Local energies for Rydberg atoms with blockade on a graph of five sites and five bonds

The bonds ⟨ij⟩ are 1–2, 1–3, 2–3, 3–4, 4–5. Each atom is 0 or 1 (excited, at energy δ), and bonded atoms are never both excited. Each allowed flip has amplitude −g. Enclose the lowest eigenvalue E₀ for
  (a) g = 1 on site 4 and 2 elsewhere; δ = 2 on site 5, −1 on sites 1, 2 and 1 elsewhere
  (b) g = 3; δ = −4
  (c) g = 1; δ = 0

Bounds are rounded outwards (lower ones down, upper ones up). Percentages come from the rounded numbers as printed.

(a) No off-diagonal element is positive, so by Perron–Frobenius some ground state is nonnegative and has every symmetry. Up to the site permutation (1 2), the amplitudes (with their weights) are ψ₁ on 00000 (1), ψ₂ on 10000 (2), ψ₃ on 00100 (1), ψ₄ on 00010 (1), ψ₅ on 00001 (1), ψ₆ on 10010 (2), ψ₇ on 10001 (2), ψ₈ on 00101 (1). The weight w counts the configurations that share an amplitude. H is symmetric for the squared norm Σ wψ², and ⟨H⟩ = Σ wψ(Hψ)/Σ wψ². On the amplitudes, H acts as
  (Hψ)₁ = −4ψ₂ − 2ψ₃ − ψ₄ − 2ψ₅
  (Hψ)₂ = −2ψ₁ − ψ₂ − ψ₆ − 2ψ₇
  (Hψ)₃ = −2ψ₁ + ψ₃ − 2ψ₈
  (Hψ)₄ = −ψ₁ + ψ₄ − 4ψ₆
  (Hψ)₅ = −2ψ₁ + 2ψ₅ − 4ψ₇ − 2ψ₈
  (Hψ)₆ = −ψ₂ − 2ψ₄
  (Hψ)₇ = −2ψ₂ − 2ψ₅ + ψ₇
  (Hψ)₈ = −2ψ₃ − 2ψ₅ + 3ψ₈
The row sums are −9, −6, −3, −4, −6, −3, −3, −1, so E₀ ≥ −9 (Gershgorin).

For any positive ψ, the lowest level is a weighted average of the entry-by-entry ratios Hψ/ψ, as the overlap of ψ with that nonnegative ground state shows. So the least ratio is a lower bound (Barta), while ⟨H⟩ is an upper bound. ψ = (4, 3, 2, 2, 3, 2, 2, 2) gives Hψ = (−24, −17, −10, −10, −14, −7, −10, −4), with ratios of about −6, −5.67, −5, −5, −4.67, −3.5, −5, −2. The least gives E₀ ≥ −6, and ⟨H⟩ = (−96 − 102 − 20 − 20 − 42 − 28 − 40 − 8)/(16 + 18 + 4 + 4 + 9 + 8 + 8 + 4) = −356/71 ≤ −5.0140.

ψ = (19, 14, 8, 7, 11, 6, 8, 5) gives Hψ = (−101, −74, −40, −36, −58, −28, −42, −23), with ratios of about −5.32, −5.29, −5, −5.14, −5.27, −4.67, −5.25, −4.6. The least gives E₀ ≥ −101/19 ≥ −5.3158, and ⟨H⟩ = (−1919 − 2072 − 320 − 252 − 638 − 336 − 672 − 115)/(361 + 392 + 64 + 49 + 121 + 72 + 128 + 25) = −527/101 ≤ −5.2178.

Hence −5.3158 ≤ E₀ ≤ −5.2178, a gap of 2.3% of the trial energy's depth below the best unsymmetrized configuration (at −1). Numerically (uncertified) E₀ ≈ −5.2250, so the lower bound has 93% of the slack.

(b) Now
  (Hψ)₁ = −6ψ₂ − 3ψ₃ − 3ψ₄ − 3ψ₅
  (Hψ)₂ = −3ψ₁ − 4ψ₂ − 3ψ₆ − 3ψ₇
  (Hψ)₃ = −3ψ₁ − 4ψ₃ − 3ψ₈
  (Hψ)₄ = −3ψ₁ − 4ψ₄ − 6ψ₆
  (Hψ)₅ = −3ψ₁ − 4ψ₅ − 6ψ₇ − 3ψ₈
  (Hψ)₆ = −3ψ₂ − 3ψ₄ − 8ψ₆
  (Hψ)₇ = −3ψ₂ − 3ψ₅ − 8ψ₇
  (Hψ)₈ = −3ψ₃ − 3ψ₅ − 8ψ₈
The row sums are −15, −13, −10, −13, −16, −14, −14, −14, so E₀ ≥ −16.

ψ = (5, 4, 3, 4, 6, 4, 5, 5) gives Hψ = (−63, −58, −42, −55, −84, −56, −70, −67), with ratios −12.6, −14.5, −14, −13.75, −14, −14, −14, −13.4. The least gives E₀ ≥ −29/2 = −14.5, and ⟨H⟩ = (−315 − 464 − 126 − 220 − 504 − 448 − 700 − 335)/(25 + 32 + 9 + 16 + 36 + 32 + 50 + 25) = −3112/225 ≤ −13.8311.

ψ = (10, 9, 6, 9, 13, 9, 11, 10) gives Hψ = (−138, −126, −84, −120, −178, −126, −154, −137), with ratios of about −13.8, −14, −14, −13.33, −13.69, −14, −14, −13.7. The least gives E₀ ≥ −14, and ⟨H⟩ = (−1380 − 2268 − 504 − 1080 − 2314 − 2268 − 3388 − 1370)/(100 + 162 + 36 + 81 + 169 + 162 + 242 + 100) = −3643/263 ≤ −13.8517.

Hence −14 ≤ E₀ ≤ −13.8517, a gap of 2.5% of the trial energy's depth below the best unsymmetrized configuration (at −8). Numerically E₀ ≈ −13.8563, so the lower bound has 97% of the slack.

(c) Now
  (Hψ)₁ = −2ψ₂ − ψ₃ − ψ₄ − ψ₅
  (Hψ)₂ = −ψ₁ − ψ₆ − ψ₇
  (Hψ)₃ = −ψ₁ − ψ₈
  (Hψ)₄ = −ψ₁ − 2ψ₆
  (Hψ)₅ = −ψ₁ − 2ψ₇ − ψ₈
  (Hψ)₆ = −ψ₂ − ψ₄
  (Hψ)₇ = −ψ₂ − ψ₅
  (Hψ)₈ = −ψ₃ − ψ₅
The row sums are −5, −3, −2, −3, −4, −2, −2, −2, so E₀ ≥ −5.

ψ = (6, 4, 3, 4, 5, 3, 3, 3) gives Hψ = (−20, −12, −9, −12, −15, −8, −9, −8), with ratios of about −3.33, −3, −3, −3, −3, −2.67, −3, −2.67. The least gives E₀ ≥ −10/3 ≥ −3.3334, and ⟨H⟩ = (−120 − 96 − 27 − 48 − 75 − 48 − 54 − 24)/(36 + 32 + 9 + 16 + 25 + 18 + 18 + 9) = −492/163 ≤ −3.0184.

ψ = (20, 12, 9, 12, 15, 8, 9, 8) gives Hψ = (−60, −37, −28, −36, −46, −24, −27, −24), with ratios of about −3, −3.08, −3.11, −3, −3.07, −3, −3, −3. The least gives E₀ ≥ −28/9 ≥ −3.1112, and ⟨H⟩ = (−1200 − 888 − 252 − 432 − 690 − 384 − 486 − 192)/(400 + 288 + 81 + 144 + 225 + 128 + 162 + 64) = −1131/373 ≤ −3.0321.

Hence −3.1112 ≤ E₀ ≤ −3.0321, a gap of 2.6% of the trial energy's depth below the best unsymmetrized configuration (at 0). Numerically E₀ ≈ −3.0326, so the lower bound has over 99% of the slack.